Which orbitals give the best lower bound from a few operators: two C–H σ bonds and one lone pair of [H₃C···H···OCH₃]⁻ with H1 1.12 Å from C2 and 1.66 Å from O

The reacting complex [H₃C···H···OCH₃]⁻, with H1 1.12 Å from C2 and 1.66 Å from O, in a straight line. Bond lengths in Å: C2–H3 1.08. We keep 6 electrons in 5 localized RHF/cc-pVDZ orbitals, and freeze the other 22. Filled in the mean field: 1 = s(O), 2 = σ(C2–H3), 3 = σ(H1–C2). Empty: 4 = σ*(C2–H3), 5 = σ*(H1–C2).

Let a_p and b_p remove an up and a down electron from orbital p, and E_pq = a_p†a_q + b_p†b_q. Then H = Σ h_pq E_pq + ½ Σ (pq|rs) (E_pq E_rs − δ_qr E_ps) is defined by these rounded integrals, with h_pq = h_qp and (pq|rs) = (qp|rs) = (rs|pq). Any others are set to zero. That can drop small repulsion integrals, apart from their mean field, which we add to h. With that and the rounding, this H is only a model of the active space. Energies are in millihartree.
h11 = −2332, h22 = −2310, h33 = −2405, h44 = −1475, h55 = −1563, h12 = 10, h13 = −37, h14 = 1, h15 = 12, h23 = −153, h24 = −195, h25 = 71, h34 = −54, h35 = 36, h45 = 34
(11|11) = 828, (11|22) = 178, (11|33) = 263, (11|44) = 179, (11|55) = 338, (22|22) = 684, (22|33) = 414, (22|44) = 625, (22|55) = 384, (33|33) = 683, (33|44) = 435, (33|55) = 618, (44|44) = 625, (44|55) = 403, (55|55) = 633
(13|13) = 2, (15|15) = 21, (23|23) = 19, (24|24) = 150, (25|25) = 15, (34|34) = 23, (35|35) = 143, (45|45) = 18
(11|13) = 12, (11|14) = 2, (11|15) = −79, (11|23) = 8, (11|24) = 14, (11|25) = −7, (11|35) = 61, (11|45) = −7, (22|12) = −2, (22|13) = −13, (22|14) = −2, (22|15) = 16, (22|23) = 14, (22|24) = −8, (22|25) = −14, (22|34) = 28, (22|35) = −85, (22|45) = −6, (33|12) = −3, (33|13) = −14, (33|15) = 24, (33|23) = 28, (33|24) = 97, (33|25) = −22, (33|34) = 7, (33|35) = −2, (33|45) = −6, (44|12) = −2, (44|13) = −14, (44|15) = 18, (44|23) = 9, (44|25) = −10, (44|34) = 19, (44|35) = −94, (55|12) = −2, (55|13) = −5, (55|15) = 14, (55|23) = 19, (55|24) = 89, (55|25) = −17, (55|34) = 2, (55|35) = 49, (55|45) = −3
(12|23) = −2, (13|24) = −5, (13|35) = 13, (14|34) = −2, (14|45) = 2, (15|24) = 6, (15|35) = −4, (23|24) = 9, (23|25) = −15, (23|34) = 17, (23|35) = −3, (23|45) = −14, (24|25) = −3, (24|34) = −7, (24|35) = −37, (24|45) = 2, (25|34) = −14, (25|45) = 14, (34|35) = −2, (34|45) = −17, (35|45) = −5

E₀ is the lowest energy of this finite-basis H for 6 electrons with total spin 0. ⟨H⟩ is linear in the moments γ_pq = ⟨E_pq⟩ and Γ(pq|rs) = ⟨E_pq E_rs⟩ − δ_qr γ_ps, the spin-free one- and two-electron reduced density matrices (RDMs). As H is real, we can take the state to be real, with γ_pq = γ_qp and Γ(pq|rs) = Γ(rs|pq) = Γ(qp|sr). Minimizing ⟨H⟩ over all values of the moments that meet a chosen set of necessary conditions is a semidefinite program, and gives a lower bound (the variational 2-RDM method, or bootstrap).

Our operators are the excitations E_pq, the triplet excitations M_pq = √6 b_p†a_q, the singlet pairs S_pq = b_q a_p + b_p a_q, the triplet pairs T_pq = √6 a_q a_p, the hole pairs S† and T†, and c_p = √2 a_p and c†. The square roots only clear fractions. Averaging a state over all directions of its spin leaves γ and Γ unchanged, so we always do so, for trial states too. Then γ and Γ determine the averages of our operators' products. Normal ordering gives
⟨S_pq†S_rs⟩ = Γ(pr|qs) + Γ(ps|qr)
⟨T_pq†T_rs⟩ = Γ(pr|qs) − Γ(ps|qr)
For holes, add 2δ_pq w_rs + 2δ_rs w_pq − δ_ps w_rq − δ_rq w_ps to each Γ(pq|rs), where w = δ − γ.

The N-representability conditions that we impose are:
- Sum rules, two for the number of electrons and one for the total spin: Σ γ_pp = 6, Σ_r Γ(pq|rr) = 5γ_pq and Σ_r Γ(pr|rq) = −γ_pq.
- Box bounds: 0 ≤ γ_pp ≤ 2, 0 ≤ Γ(pp|qq) ≤ 4, and any other γ is within ±1 and Γ within ±2.
- ⟨A†A⟩ ≥ 0 for each single operator A above.
- The square O†O has ⟨O†O⟩ ≥ 0 for every real combination O of the operators in a chosen basis, so that their moment matrix ⟨A†B⟩ is positive semidefinite. It has a block for each type of operator, and the constant 1 counts as type E. Complete blocks give the P (S, T), Q (S†, T†) and G (E, M) conditions.

This H is small enough to diagonalize, so we do that first. To make a trial state, we take the main kets of the exact lowest state, and optimize and round their amplitudes. This trial state, which we don't normalize, gives an upper bound. In its kets, pq creates the singlet pair a_p†b_q† + a_q†b_p†, and pp creates a_p†b_p†.
ψ = 500|11 22 33⟩ − 44|11 33 44⟩ − 40|11 22 55⟩ − 6|11 23 45⟩ − 5|11 22 44⟩ − 5|11 23 44⟩ + 4|11 24 35⟩ + 4|11 44 55⟩ − 3|22 33 55⟩ − 2|11 33 55⟩ − 2|13 22 55⟩ − |15 24 33⟩
Its energy is U ≈ −8548.173, and its correlation energy, counted from its first ket, is 27. The orbitals hold 2.00, 1.98, 1.99, 0.02 and 0.01 electrons. By the gap we mean U minus the lower bound, and by a gain or loss a rise or fall of the lower bound. We also solve with complete blocks beforehand, and use that bound and E₀ to judge our progress and decide when to stop.

We start with these operators in the basis:
Complete blocks: E, M
The bound is then −8553.33.

A complete block is the same condition in any orbitals, but a few operators are not, and nor are the box bounds. We add up to 16 operators in these orbitals, and then start again in delocalized orbitals that span the same space. To set that budget, we made a first run in each set of orbitals, not shown here. Each could go past 16 operators while its gap was still large, but had to stop once it had 28 or more. They added 11 and 16 respectively. We took the smallest number, but at least 16. At each step we look for single operators or small groups that would rule out the current minimizer, and shortlist them, mainly by cheap estimates that use ψ. We try each candidate by solving again, and keep the one that raises the bound most per operator. Those that we show or work through are picked afterwards: the winner, and a sample that favours large gains and violations. Choices are made before rounding, and ties or very near ties are broken arbitrarily. Gains, losses and computed bounds follow from the rounded gaps, so a very small gain or loss shows as zero. Moments, matrix entries, weights and other diagnostics are each rounded from unrounded values, so they can disagree in the last digits, or show as zero when small. Numbers are computed in floating point unless they are called proved. Proved bounds are rounded outwards, and the windows between them come from the printed numbers, as do percentages. By the minimizer we mean the optimal moments, taken near their analytic centre if they aren't unique.

In tables, O combines the new operators, and perhaps some already in the basis, so that its square has a negative average at the minimizer.

Steps 1 and 2, showing only what we keep:
step | gap | add | O | ⟨O†O⟩ | in ψ | gain
1 | 5.16 | S33†, S44†, S55† | S33† + 0.1 S44† + 0.1 S55† | −0.027 | 0.034 | 2.42
2 | 2.736 | S22† | S22† + 0.8 S33† + 0.1 S44† + 0.1 S55† | −0.045 | 0.0041 | 0.629

The dual solution is a certificate: it writes ⟨H⟩ as the bound plus nonnegative terms, such as weighted squares. A term's slack is its value in ψ, so the slacks add up to the gap and show where the bound, or ψ, falls short. In a tight certificate, an operator's square can therefore have a large weight only if the operator nearly annihilates ψ. A certificate's split into squares isn't unique, so squares that we quote in different places can come from different splits. If a square averages to −v at the minimizer, forcing it up to zero should raise the bound by about kv²/2, where k is its stiffness. A new operator often gains more than that, since it allows other squares too. One extra solve gives the stiffness of every square: 1/k = gᵀ(∇²Φ)⁻¹g, where g is the gradient of that average with respect to the independent moments, and Φ = −μ Σ log det is the interior-point solver's barrier, summed over the blocks and scalar inequalities, at the central path's point with μ = gap/200.

Step 3. The gap is 2.107. We try 22 candidates, and show 9.
Slack in each block or other part of the certificate, leaving out any that rounds to zero: single operators 0.13, E 1.08, M 0.63, S† 0.27.
Terms with most slack, taking at most one from each block: the square of E32 + 0.99 E22 + 0.95 E44 − 0.83 E54 + … with weight 30 has 0.5; the square of M33 − 0.45 M22 + 0.39 M55 + 0.18 M13 + … with weight 69 has 0.41; the square of S33† + 0.89 S22† + 0.11 S44† + 0.1 S55† with weight 75 has 0.20.
(a) The minimizer has Γ(23|45) = 0.0043 (0.0009 in ψ; coefficient −28 in ⟨H⟩, counting every term with this moment). For A = S35 and B = S24,
⟨A†A⟩ = Γ(33|55) + Γ(35|53) = 0.0011
⟨A†B⟩ = Γ(23|45) + Γ(25|43) = 0.0031, ⟨B†B⟩ = Γ(22|44) + Γ(24|42) = 0.0015
So O = A − 0.9B has ⟨O†O⟩ = −0.0033, against 0.0019 in ψ.
Adding S24 and S35 would give the enlarged matrix the lowest eigenvalue −0.0018, whose eigenvector's square has stiffness 31000, which suggests a gain of 0.050. They gain 0.106.
(b) The minimizer has Γ(23|45) = 0.0043 (0.0009 in ψ; coefficient −28 in ⟨H⟩) and γ44 = 0.0184 (0.0172 in ψ). For A = T24† and B = T35†,
⟨A†A⟩ = 6 − 3γ22 − 3γ44 + Γ(22|44) − Γ(24|42) = 0
⟨A†B⟩ = Γ(23|45) − Γ(25|43) = 0.0054, ⟨B†B⟩ = 6 − 3γ33 − 3γ55 + Γ(33|55) − Γ(35|53) = 0.001
So O = A − 0.9B has ⟨O†O⟩ = −0.0089, against 0.00080 in ψ.
Adding T24† and T35† would give eigenvalue −0.0048 and stiffness 16000, so we expect 0.18. They gain 0.259.
(c) The minimizer has Γ(45|45) = −0.0010 (0.0023 in ψ; coefficient 18 in ⟨H⟩), Γ(34|34) = −0.050 (−0.020 in ψ; coefficient 23 in ⟨H⟩), Γ(35|35) = −0.1646 (−0.159 in ψ; coefficient 143 in ⟨H⟩), Γ(33|33) = 1.98, Γ(44|44) = 0.017 and Γ(55|55) = 0.0138. For O = S55 + 0.3 S44 + 0.1 S33,
⟨O†O⟩ = 2Γ(55|55) + 0.18Γ(44|44) + 0.02Γ(33|33) + 1.2Γ(45|45) + 0.4Γ(35|35) + 0.12Γ(34|34) = 0.0276 + 0.0031 + 0.0396 − 0.0012 − 0.0658 − 0.0060 = −0.0027, against 0.0051 in ψ.
Adding S33, S44 and S55 would give eigenvalue −0.0028 and stiffness 3100, so we expect 0.012. They gain 0.028.
Gains from other candidates: S22, S44 and S55 → 0.016; S11† → 0.116; S13† → 0.027; S24† → 0.002; S35† → 0.002; T24 and T35 → 0.202.
We keep T24† and T35†. Since T35† puts an electron into the nearly full σ(H1–C2), it nearly annihilates ψ, and its square averages to only 0.0020 there. The new certificate has T35† in the square of T24† − 0.26 T35†, with weight 130.

Step 4. The gap is 1.848. We try 21 candidates, and show 4.
(a) The minimizer has Γ(15|15) = −0.024 (−0.012 in ψ; coefficient 21 in ⟨H⟩) and Γ(13|13) = 0.0001 (0.0009 in ψ; coefficient 2 in ⟨H⟩). For A = S11†, B = S33† and C = S55†,
⟨A†A⟩ = 4 − 4γ11 + 2Γ(11|11) = 0
⟨A†B⟩ = 2Γ(13|13) = 0.0003, ⟨B†B⟩ = 4 − 4γ33 + 2Γ(33|33) = 0.029
⟨A†C⟩ = 2Γ(15|15) = −0.048, ⟨B†C⟩ = 2Γ(35|35) = −0.329, ⟨C†C⟩ = 4 − 4γ55 + 2Γ(55|55) = 3.97
So O = A + 0.7B + 0.07C has ⟨O†O⟩ = −0.0049, against 0.00045 in ψ.
Adding S11† would give eigenvalue −0.0040 and stiffness 3800, so we expect 0.030. It gains 0.111.
(b) The minimizer has Γ(45|45) = −0.0071 (0.002 in ψ; coefficient 18 in ⟨H⟩), Γ(22|22) = 1.98, Γ(24|24) = −0.182, Γ(25|25) = −0.036, Γ(44|44) = 0.0170 and Γ(55|55) = 0.014. For O = S44 + 0.6 S55 + 0.1 S22,
⟨O†O⟩ = 2Γ(44|44) + 0.72Γ(55|55) + 0.02Γ(22|22) + 2.4Γ(45|45) + 0.4Γ(24|24) + 0.24Γ(25|25) = 0.0340 + 0.0101 + 0.0396 − 0.0170 − 0.0728 − 0.0086 = −0.0147, against 0.015 in ψ.
Adding S22, S44 and S55 would give eigenvalue −0.011 and stiffness 2300, so we expect 0.14. They gain 0.161.
Gains from other candidates: S13† → 0.024; S35† → 0.015.
We keep S11†, which puts a singlet pair into s(O). Since S11† puts an electron into the nearly full s(O), it nearly annihilates ψ, and its square averages to only 0.0001 there. The new certificate has S11† in the square of S11† + 0.12 S33† + 0.017 S55† + …, with weight 169, and its cross terms with S11† supply 12 of the coefficient 21 of Γ(15|15) in ⟨H⟩.

Step 5. The gap is 1.737. We try 21 candidates, and show 6.
(a) The minimizer has Γ(45|45) = −0.007 (0.002 in ψ; coefficient 18 in ⟨H⟩), Γ(25|25) = −0.037 (−0.008 in ψ; coefficient 15 in ⟨H⟩), Γ(22|22) = 1.98, Γ(23|23) = 0.01, Γ(24|24) = −0.18, Γ(33|33) = 1.98, Γ(34|34) = −0.04, Γ(35|35) = −0.16, Γ(44|44) = 0.017 and Γ(55|55) = 0.014. For O = S44 + S55 + 0.1 S22 + 0.1 S33,
⟨O†O⟩ = 2Γ(44|44) + 2Γ(55|55) + 0.02Γ(22|22) + 0.02Γ(33|33) + 4Γ(45|45) + 0.4Γ(24|24) + 0.4Γ(34|34) + 0.4Γ(25|25) + 0.4Γ(35|35) + 0.04Γ(23|23) = 0.141 (diagonal) − 0.194 (cross terms) = −0.053, against 0.0017 in ψ.
Adding S22, S33, S44 and S55 would give eigenvalue −0.029 and stiffness 1400, so we expect 0.59. They gain 0.380.
(b) The minimizer has Γ(14|34) = 0.014 (0.000 in ψ; coefficient −4 in ⟨H⟩) and Γ(24|24) = −0.182 (−0.175 in ψ; coefficient 150 in ⟨H⟩). For A = S13†, B = S22† and C = S44†,
⟨A†A⟩ = 2 − γ11 − γ33 + Γ(11|33) + Γ(13|31) = 0.0001
⟨A†B⟩ = 2Γ(12|32) = −0.0007, ⟨B†B⟩ = 4 − 4γ22 + 2Γ(22|22) = 0.0347
⟨A†C⟩ = 2Γ(14|34) = 0.028, ⟨B†C⟩ = 2Γ(24|24) = −0.363, ⟨C†C⟩ = 4 − 4γ44 + 2Γ(44|44) = 3.96
So O = A − 0.7B − 0.07C has ⟨O†O⟩ = −0.0020, against 0.00046 in ψ.
Adding S13† would give eigenvalue −0.0023 and stiffness 7200, so we expect 0.019. It gains 0.024.
Gains from other candidates: S22, S44 and S55 → 0.167; S33, S44 and S55 → 0.179; S24† → 0.012; S35† → 0.015.
We keep S22, S33, S44 and S55. The new certificate has S33 in the square of S44 + 0.25 S55 + 0.09 S22 + 0.04 S33, with weight 42, and its cross terms with S33 supply 6.5 of the coefficient 23 of Γ(34|34) in ⟨H⟩.

With 11 operators added, the bound is −8549.530 and the gap is 1.357. We stop here, because little is left to gain in this way.

The sum-of-squares certificate for the conditions that we chose, rounded to rational numbers and verified in exact arithmetic, proves E₀ ≥ −8549.530. These are some of its main squares:
weight | operator | slack
448 | E24 − 0.13 E35 − 0.12 E12 + 0.1 E33 + … | 0.06
416 | E35 + 0.39 E13 − 0.23 E44 + 0.25 + … | 0.09
175 | E22 + 0.98 E44 − 0.42 E23 − 1.6 + … | 0.33
The sum E22 + E44 counts the electrons in σ(C2–H3) and σ*(C2–H3) together, and that number fluctuates much less than its parts: its variance is 0.00065 in ψ, against 0.032 for E22 alone.

With the trial state, we have proved −8549.530 ≤ E₀ ≤ −8548.173, a window of 1.357, or 5.0% of ψ's correlation energy. Our earlier diagonalization gave E₀ ≈ −8548.299, so the lower bound is off by 1.231 and the upper by 0.126.

Now take delocalized orbitals. In terms of the first set of orbitals χ, they are:
1 = s(O) ≈ 0.95χ1 + 0.14χ2 + 0.29χ3
2 = σ(C2–H3) + σ(H1–C2) ≈ −0.28χ1 + 0.83χ2 + 0.48χ3
3 = σ(C2–H3) − σ(H1–C2) ≈ 0.17χ1 + 0.54χ2 − 0.83χ3
4 = σ*(C2–H3) ≈ χ4
5 = σ*(H1–C2) ≈ χ5
The integrals are rounded afresh, so E₀ may change a little:
h11 = −2368, h22 = −2451, h33 = −2227, h44 = −1476, h55 = −1562, h12 = −62, h13 = 46, h14 = −44, h15 = 32, h23 = 92, h24 = −190, h25 = 68, h34 = −60, h35 = 9, h45 = 35
(11|11) = 728, (11|22) = 273, (11|33) = 271, (11|44) = 203, (11|55) = 361, (22|22) = 579, (22|33) = 489, (22|44) = 560, (22|55) = 452, (33|33) = 532, (33|44) = 477, (33|55) = 526, (44|44) = 625, (44|55) = 403, (55|55) = 632
(12|12) = 61, (13|13) = 29, (14|14) = 4, (15|15) = 28, (23|23) = 110, (24|24) = 105, (25|25) = 46, (34|34) = 65, (35|35) = 105, (45|45) = 18
(11|12) = −129, (11|13) = 62, (11|14) = 6, (11|15) = −49, (11|23) = −65, (11|24) = 15, (11|25) = 40, (11|34) = 9, (11|35) = −65, (11|45) = −11, (22|12) = 79, (22|13) = −23, (22|14) = 12, (22|15) = −10, (22|23) = 41, (22|24) = 41, (22|25) = −55, (22|34) = −16, (22|35) = 36, (22|45) = −15, (33|12) = 70, (33|13) = −51, (33|14) = 8, (33|15) = 9, (33|23) = −34, (33|24) = 47, (33|25) = −21, (33|34) = 33, (33|35) = 22, (33|45) = 6, (44|12) = 86, (44|13) = −17, (44|14) = 5, (44|15) = −12, (44|23) = 89, (44|24) = 12, (44|25) = −59, (44|34) = −17, (44|35) = 75, (44|45) = 5, (55|12) = 47, (55|13) = −60, (55|14) = 13, (55|15) = 25, (55|23) = −101, (55|24) = 74, (55|25) = 7, (55|34) = 48, (55|35) = −46, (55|45) = −7
(12|13) = −32, (12|14) = 2, (12|15) = 17, (12|23) = 11, (12|24) = 13, (12|25) = −23, (12|34) = −3, (12|35) = 19, (12|45) = −2, (13|14) = −2, (13|15) = −17, (13|23) = 27, (13|24) = −15, (13|25) = 4, (13|34) = −10, (13|35) = 3, (14|15) = −2, (14|23) = −6, (14|24) = 19, (14|25) = −5, (14|34) = 7, (14|35) = 4, (14|45) = −3, (15|23) = −8, (15|24) = −6, (15|25) = 14, (15|35) = −27, (23|24) = −39, (23|25) = −10, (23|34) = −29, (23|35) = 34, (23|45) = 10, (24|25) = −23, (24|34) = 59, (24|35) = 24, (24|45) = −9, (25|35) = −52, (25|45) = 7, (34|35) = 20, (34|45) = 14, (35|45) = 15

As before, we first diagonalize H, solve with complete blocks, and make a trial state:
ψ = 500|11 22 33⟩ − 30|11 22 55⟩ − 28|11 33 44⟩ − 20|11 22 44⟩ + 19|11 23 44⟩ − 15|11 23 55⟩ − 10|11 33 55⟩ − 7|13 22 55⟩ − 6|11 22 45⟩ + 6|11 33 45⟩ − 5|11 24 35⟩ + 5|12 33 44⟩ − 5|22 33 55⟩ + 4|11 44 55⟩ + 4|12 33 55⟩ + 2|13 22 44⟩ − |12 33 45⟩
Its energy is U ≈ −8548.083, and its correlation energy, counted from its first ket, is 27. The orbitals hold 2.00, 1.99, 1.98, 0.02 and 0.01 electrons.

With the same starting basis, the bound is −8553.72.

Step 1. The gap is 5.64. We try 22 candidates, and show 9.
Slack by part: E 4.3, M 1.3.
Terms with most slack: the square of E45 + 0.95 E34 − 0.91 E24 + 0.87 + … with weight 47 has 1.7; the square of M23 + 0.88 M45 − 0.76 M55 − 0.73 M24 + … with weight 9.1 has 0.6.
(a) The minimizer has Γ(25|25) = −0.16 (−0.04 in ψ; coefficient 46 in ⟨H⟩) and Γ(34|34) = −0.18 (−0.08 in ψ; coefficient 65 in ⟨H⟩). For A = S22†, B = S33†, C = S44† and D = S55†,
⟨A†A⟩ = 4 − 4γ22 + 2Γ(22|22) = 0.03
⟨A†B⟩ = 2Γ(23|23) = 0.005, ⟨B†B⟩ = 4 − 4γ33 + 2Γ(33|33) = 0.04
⟨A†C⟩ = 2Γ(24|24) = −0.35, ⟨B†C⟩ = 2Γ(34|34) = −0.36, ⟨C†C⟩ = 4 − 4γ44 + 2Γ(44|44) = 3.96
⟨A†D⟩ = 2Γ(25|25) = −0.32, ⟨B†D⟩ = 2Γ(35|35) = −0.36, ⟨C†D⟩ = 2Γ(45|45) = 0.00, ⟨D†D⟩ = 4 − 4γ55 + 2Γ(55|55) = 3.96
So O = A + B + 0.2C + 0.2D has ⟨O†O⟩ = −0.16, against 0.10 in ψ.
Adding S22†, S33†, S44† and S55† would give eigenvalue −0.079 and stiffness 830, so we expect 2.6. They gain 2.72.
(b) The minimizer has γ44 = 0.0200 (0.0166 in ψ) and Γ(22|44) = 0.007 (0.013 in ψ). For A = T24† and B = T34†,
⟨A†A⟩ = 6 − 3γ22 − 3γ44 + Γ(22|44) − Γ(24|42) = 0.0004
⟨A†B⟩ = −3γ23 + Γ(23|44) − Γ(24|43) = −0.0045, ⟨B†B⟩ = 6 − 3γ33 − 3γ44 + Γ(33|44) − Γ(34|43) = 0.007
So O = A + 0.5B has ⟨O†O⟩ = −0.0024, against 0.00068 in ψ.
Adding T24† and T34† would give eigenvalue −0.0019 and stiffness 21000, so we expect 0.04. They gain 0.04.
(c) The minimizer has Γ(33|55) = 0.002 (0.008 in ψ) and Γ(23|45) = −0.0008 (0.0021 in ψ; coefficient 20 in ⟨H⟩). For A = S35 and B = S24,
⟨A†A⟩ = Γ(33|55) + Γ(35|53) = 0.0011
⟨A†B⟩ = Γ(23|45) + Γ(25|43) = −0.0045, ⟨B†B⟩ = Γ(22|44) + Γ(24|42) = 0.0036
So O = A + 0.8B has ⟨O†O⟩ = −0.0038, against 0.0080 in ψ.
Adding S24 and S35 would give eigenvalue −0.0023 and stiffness 32000, so we expect 0.08. They gain 0.20.
Gains from other candidates: S22, S33 and S44 → 1.13; S22, S33, S44 and S55 → 2.27; S12†, S33†, S44† and S55† → 2.05; S22†, S44† and S55† → 1.70; S33†, S44† and S55† → 1.95; T15, T25 and T35 → 0.03.
We keep S22†, S33†, S44† and S55†. To see why S33† and S55† go together, note that S33†|11 22 55⟩ = S55†|11 22 33⟩. These kets have amplitudes −30 and 500 in ψ, so they cancel in S33† + 0.06 S55†. Its square averages to 0.0076 in ψ, against 0.022 for S33† alone. The new certificate has S55† in the square of S33† + 0.87 S22† + 0.12 S44† + 0.1 S55†, with weight 41, and its cross terms with S55† supply 14 of the coefficient 46 of Γ(25|25) in ⟨H⟩.

Step 2. The gap is 2.924. We try 22 candidates, and show 6.
Slack by part: E 1.83, M 0.87, S† 0.22.
Terms with most slack: the square of E23 + 0.66 E44 + 0.46 E45 − 1.15 + … with weight 179 has 1.1; the square of M24 + 0.88 M35 + 0.88 M14 + 0.56 M55 + … with weight 21 has 0.27.
add | lowest eigenvector of the enlarged matrix | eigenvalue −v | eigenvector's square in ψ | k | kv²/2 | gain
S33, S44, S55 | 0.8 S55 + 0.6 S44 + 0.09 S33 | −0.0043 | 0.012 | 1200 | 0.011 | 0.015
S11† | 0.8 S11† + 0.5 S33† + 0.4 S22† + 0.07 S55† + … | −0.0073 | 0.0028 | 2700 | 0.072 | 0.185
S23† | 0.9 S23† + 0.3 S22† − 0.2 S33† + 0.03 S44† + … | −0.0037 | 0.00061 | 57000 | 0.39 | 0.462
T15, T25, T35 | 0.8 T35 − 0.5 T25 − 0.2 T15 | −0.0025 | 0.00089 | 26000 | 0.081 | 0.095
T14†, T24† | T14† − 0.3 T24† | −0.00087 | 0.00042 | 36000 | 0.014 | 0.012
T24†, T34†, T35† | 0.8 T24† + 0.6 T34† + 0.3 T35† | −0.0042 | 0.0017 | 29000 | 0.26 | 0.353
We keep S23†. Note that S23†|11 23 44⟩ = −S44†|11 22 33⟩. These kets have amplitudes 19 and 500 in ψ, so they cancel in S23† + 0.038 S44†. Its square averages to 0.0038 in ψ, against 0.010 for S23† alone. The new certificate has S23† in the square of S23† + 0.33 S22† − 0.1 S33† + 0.05 S44† + …, with weight 227, and its cross terms with S23† supply 43 of the coefficient 118 of Γ(24|34) in ⟨H⟩.

Step 3. The gap is 2.462. We try 22 candidates, and show 7.
(a) The minimizer has Γ(15|15) = −0.040 (−0.020 in ψ; coefficient 28 in ⟨H⟩). For A = S11†, B = S23†, C = S33† and D = S55†,
⟨A†A⟩ = 4 − 4γ11 + 2Γ(11|11) = 0.0002
⟨A†B⟩ = 2Γ(12|13) = 0.0001, ⟨B†B⟩ = 2 − γ22 − γ33 + Γ(22|33) + Γ(23|32) = 0.007
⟨A†C⟩ = 2Γ(13|13) = 0.0017, ⟨B†C⟩ = −2γ23 + 2Γ(23|33) = −0.0002, ⟨C†C⟩ = 4 − 4γ33 + 2Γ(33|33) = 0.030
⟨A†D⟩ = 2Γ(15|15) = −0.080, ⟨B†D⟩ = 2Γ(25|35) = 0.111, ⟨C†D⟩ = 2Γ(35|35) = −0.261, ⟨D†D⟩ = 4 − 4γ55 + 2Γ(55|55) = 3.97
So O = A − 0.7B + 0.5C + 0.07D has ⟨O†O⟩ = −0.0081, against 0.00058 in ψ.
Adding S11† would give eigenvalue −0.0059 and stiffness 5800, so we expect 0.10. It gains 0.171.
(b) The minimizer has Γ(33|55) = 0.0062 (0.0078 in ψ) and Γ(35|53) = −0.0028 (−0.0033 in ψ; coefficient 105 in ⟨H⟩). For A = T35, B = T25 and C = T15,
⟨A†A⟩ = Γ(33|55) − Γ(35|53) = 0.0090
⟨A†B⟩ = Γ(23|55) − Γ(25|53) = 0.0160, ⟨B†B⟩ = Γ(22|55) − Γ(25|52) = 0.0309
⟨A†C⟩ = Γ(13|55) − Γ(15|53) = 0.0073, ⟨B†C⟩ = Γ(12|55) − Γ(15|52) = −0.005, ⟨C†C⟩ = Γ(11|55) − Γ(15|51) = 0.041
So O = A − 0.5B − 0.2C has ⟨O†O⟩ = −0.0016, against 0.0012 in ψ.
Adding T15, T25 and T35 would give eigenvalue −0.0013 and stiffness 36000, so we expect 0.030. They gain 0.037.
Gains from other candidates: S12† → 0.112; S13† → 0.096; T14† and T24† → 0.013; T15†, T24† and T34† → 0.124; T24†, T34† and T35† → 0.236.
We keep S11†, which puts a singlet pair into s(O).

Step 4. The gap is 2.291. We try 19 candidates, and show 6.
(a) The minimizer has Γ(14|24) = −0.038 (−0.020 in ψ; coefficient 38 in ⟨H⟩) and Γ(34|34) = −0.105 (−0.079 in ψ; coefficient 65 in ⟨H⟩). For A = S12†, B = S33†, C = S44† and D = S55†,
⟨A†A⟩ = 2 − γ11 − γ22 + Γ(11|22) + Γ(12|21) = 0.0014
⟨A†B⟩ = 2Γ(13|23) = 0.0040, ⟨B†B⟩ = 4 − 4γ33 + 2Γ(33|33) = 0.0296
⟨A†C⟩ = 2Γ(14|24) = −0.076, ⟨B†C⟩ = 2Γ(34|34) = −0.209, ⟨C†C⟩ = 4 − 4γ44 + 2Γ(44|44) = 3.96
⟨A†D⟩ = 2Γ(15|25) = −0.037, ⟨B†D⟩ = 2Γ(35|35) = −0.256, ⟨C†D⟩ = 2Γ(45|45) = 0.00, ⟨D†D⟩ = 4 − 4γ55 + 2Γ(55|55) = 3.97
So O = A + 0.6B + 0.05C + 0.05D has ⟨O†O⟩ = −0.0025, against 0.0015 in ψ.
Adding S12† would give eigenvalue −0.0028 and stiffness 15000, so we expect 0.059. It gains 0.129.
(b) The minimizer has Γ(33|55) = 0.0063 (0.0078 in ψ) and Γ(35|53) = −0.0028 (−0.0033 in ψ; coefficient 105 in ⟨H⟩). For A = T35, B = T25 and C = T15,
⟨A†A⟩ = Γ(33|55) − Γ(35|53) = 0.0091
⟨A†B⟩ = Γ(23|55) − Γ(25|53) = 0.0160, ⟨B†B⟩ = Γ(22|55) − Γ(25|52) = 0.0303
⟨A†C⟩ = Γ(13|55) − Γ(15|53) = 0.0080, ⟨B†C⟩ = Γ(12|55) − Γ(15|52) = −0.0052, ⟨C†C⟩ = Γ(11|55) − Γ(15|51) = 0.041
So O = A − 0.5B − 0.3C has ⟨O†O⟩ = −0.0020, against 0.0013 in ψ.
Adding T15, T25 and T35 would give eigenvalue −0.0015 and stiffness 39000, so we expect 0.044. They gain 0.057.
Gains from other candidates: S13† → 0.094; T14† and T34† → 0.012; T15†, T24† and T34† → 0.180; T24†, T34† and T35† → 0.250.
We keep S12†. The new certificate has S12† in the square of S11† − 0.77 S12† − 0.28 S23† − 0.04 S44† + …, with weight 159, and its cross terms with S12† supply 18 of the coefficient 38 of Γ(14|24) in ⟨H⟩.

Step 5. The gap is 2.162. We try 22 candidates, and show 6.
Terms with most slack: the square of E23 + 0.77 E45 + 0.69 E44 − 0.85 + … with weight 73 has 0.7; the square of M23 + 0.83 M32 − 0.7 M55 − 0.48 M33 + … with weight 47 has 0.33.
add | eigenvector | −v | in ψ | k | kv²/2 | gain
S22, S33, S44, S55 | 0.7 S44 + 0.7 S55 + 0.08 S33 + 0.07 S22 | −0.016 | 0.0034 | 1200 | 0.15 | 0.128
S35† | 0.7 S22† + 0.5 S23† + 0.3 S33† + 0.2 S35† + … | −0.00032 | 0.00090 | 37000 | 0.002 | 0.007
S45† | 0.7 S33† − 0.6 S22† + 0.4 S23† + 0.05 S45† + … | −0.0015 | 0.00086 | 19000 | 0.021 | 0.037
T24, T25, T34, T35 | 0.7 T35 + 0.5 T24 − 0.4 T25 + 0.4 T34 | −0.0029 | 0.0017 | 17000 | 0.071 | 0.111
T24, T25, T35 | 0.8 T35 − 0.5 T25 + 0.2 T24 | −0.00035 | 0.0035 | 28000 | 0.002 | 0.002
T24†, T25†, T34†, T35† | 0.7 T24† + 0.5 T35† + 0.4 T34† − 0.3 T25† | −0.0048 | 0.00016 | 21000 | 0.24 | 0.342
We keep T24†, T25†, T34† and T35†.

Steps 6 and 7, showing only what we keep:
step | gap | add | O | ⟨O†O⟩ | in ψ | gain
6 | 1.820 | S22, S33, S44, S55 | S44 + S55 + 0.1 S22 + 0.1 S33 | −0.056 | 0.0066 | 0.359
7 | 1.461 | S13† | S13† + 0.5 S23† − 0.3 S33† − 0.05 S55† | −0.00058 | 0.00054 | 0.047

With 16 operators added, the bound is −8549.497 and the gap is 1.414.

The sum-of-squares certificate for the conditions that we chose, rounded to rational numbers and verified in exact arithmetic, proves E₀ ≥ −8549.497. These are some of its main squares:
weight | operator | slack
329 | E35 − 0.48 E25 + 0.36 E44 − 0.82 + … | 0.11
322 | E24 + 0.53 E34 − 0.18 E25 − 0.37 + … | 0.08
206 | E44 + 0.82 E23 + 0.66 E22 − 1.84 + … | 0.36

With the trial state, we have proved −8549.497 ≤ E₀ ≤ −8548.082, a window of 1.415, or 5.2% of ψ's correlation energy. Our earlier diagonalization gave E₀ ≈ −8548.267, so the lower bound is off by 1.230 and the upper by 0.185.

Each set of orbitals has its own trial state, and complete blocks would leave them gaps of 0.996 and 1.058. So to compare them, we give how far each gap is above that:
operators added, at most | localized orbitals | delocalized orbitals
0 | 4.16 | 4.58
3 | 1.740 | 4.58
6 | 0.852 | 1.233
10 | 0.741 | 1.104
13 | 0.361 | 0.762
16 | 0.361 | 0.356
The search in localized orbitals stopped at 11 operators, so its column can't improve beyond that.